Sums of squares for a spin-½ chain with XIZ and YY terms

Each site n ∈ ℤ has a spin ½, with Pauli matrices Xₙ, Yₙ, Zₙ, and

H = Σₙ [XₙZₙ₊₂ − 0.25 YₙYₙ₊₁].

Bound the ground-state energy per site, e, by writing H as a constant plus squares.

Bounds are rounded outwards (lower ones down, upper ones up), but values after ≈ are rounded to the nearest. Gaps come from the printed numbers, unless stated otherwise.

Term by term, e ≥ −1.25. Anticommuting terms do better, with a term shared among its translates where that helps: (0.5X₁Z₃ − 0.25Y₂Y₃ + 0.5X₃Z₅)² = 0.5625, so e ≥ −0.75.

A square A†A has a nonnegative mean, and a Pauli string's lies in [−1, 1]. Write ≃ for equality once summed over translates.
A = 3 − Y₂Y₃ + 2X₁Z₃ + 2X₃Z₅ has A†A = 18 − 6Y₂Y₃ + 12X₁Z₃ + 12X₃Z₅ ≃ 18 − 6Y₁Y₂ + 24X₁Z₃.
The summand of H is then ≃ (1/24) A†A − 3/4, so e ≥ −3/4 ≈ −0.7500. That does no better than the anticommuting sets.

Matrix-product states of bond dimension χ give e ≤ −0.595 (χ = 2), −0.657 (χ = 4), −0.666 (χ = 8), −0.667 (χ = 16) and −0.668 (χ = 32). The best product state found has −0.500, which puts the correlation energy at about 0.168. Gaps to −0.668 below are fractions of that.

A semidefinite program finds the best squares built from all strings, of limited length, in a window of sites, with leftover terms of H bounded by their size:

most factors | most sites spanned | window | strings | e ≥ | gap | time
1 | 1 | 4 | 13 | −1.25 | 346% | 0.01 s
1 | 1 | 12 | 37 | −1.25 | 346% | 0.01 s
2 | 2 | 4 | 40 | −1.031 | 216% | 0.01 s
2 | 2 | 10 | 112 | −1.00001 | 198% | 0.03 s
2 | 3 | 6 | 100 | −0.740 | 43% | 0.03 s
3 | 3 | 4 | 112 | −1.031 | 216% | 0.02 s
3 | 3 | 6 | 208 | −0.736 | 40% | 0.07 s
2 | 3 | 10 | 184 | −0.731 | 38% | 0.07 s
3 | 3 | 8 | 304 | −0.736 | 40% | 0.2 s
3 | 3 | 12 | 496 | −0.729 | 36% | 0.9 s
3 | 4 | 6 | 397 | −0.735 | 40% | 0.2 s
4 | 4 | 6 | 640 | −0.735 | 40% | 0.8 s
4 | 4 | 8 | 1024 | −0.735 | 40% | 8 s

So −0.729 ≤ e ≤ −0.668. The lower bound comes from the row (3, 3, 12), by a separate certificate that is not printed. The row (2, 3, 10) falls from −0.731 to −0.739 when the squares may not use Zₙ anywhere and −0.739 without Xₙ. Dropping YₙZₙ₊₂, XₙYₙ₊₂, YₙXₙ₊₁, ZₙYₙ₊₁, XₙYₙ₊₁ or YₙZₙ₊₁ alone widens its unrounded gap by under 1%. Other strings, which it uses no more than these, were not tested.

uncertified mean | best row's optimum | trial state
XₙZₙ₊₂ | −0.684 | −0.608
YₙYₙ₊₁ | 0.175 | 0.242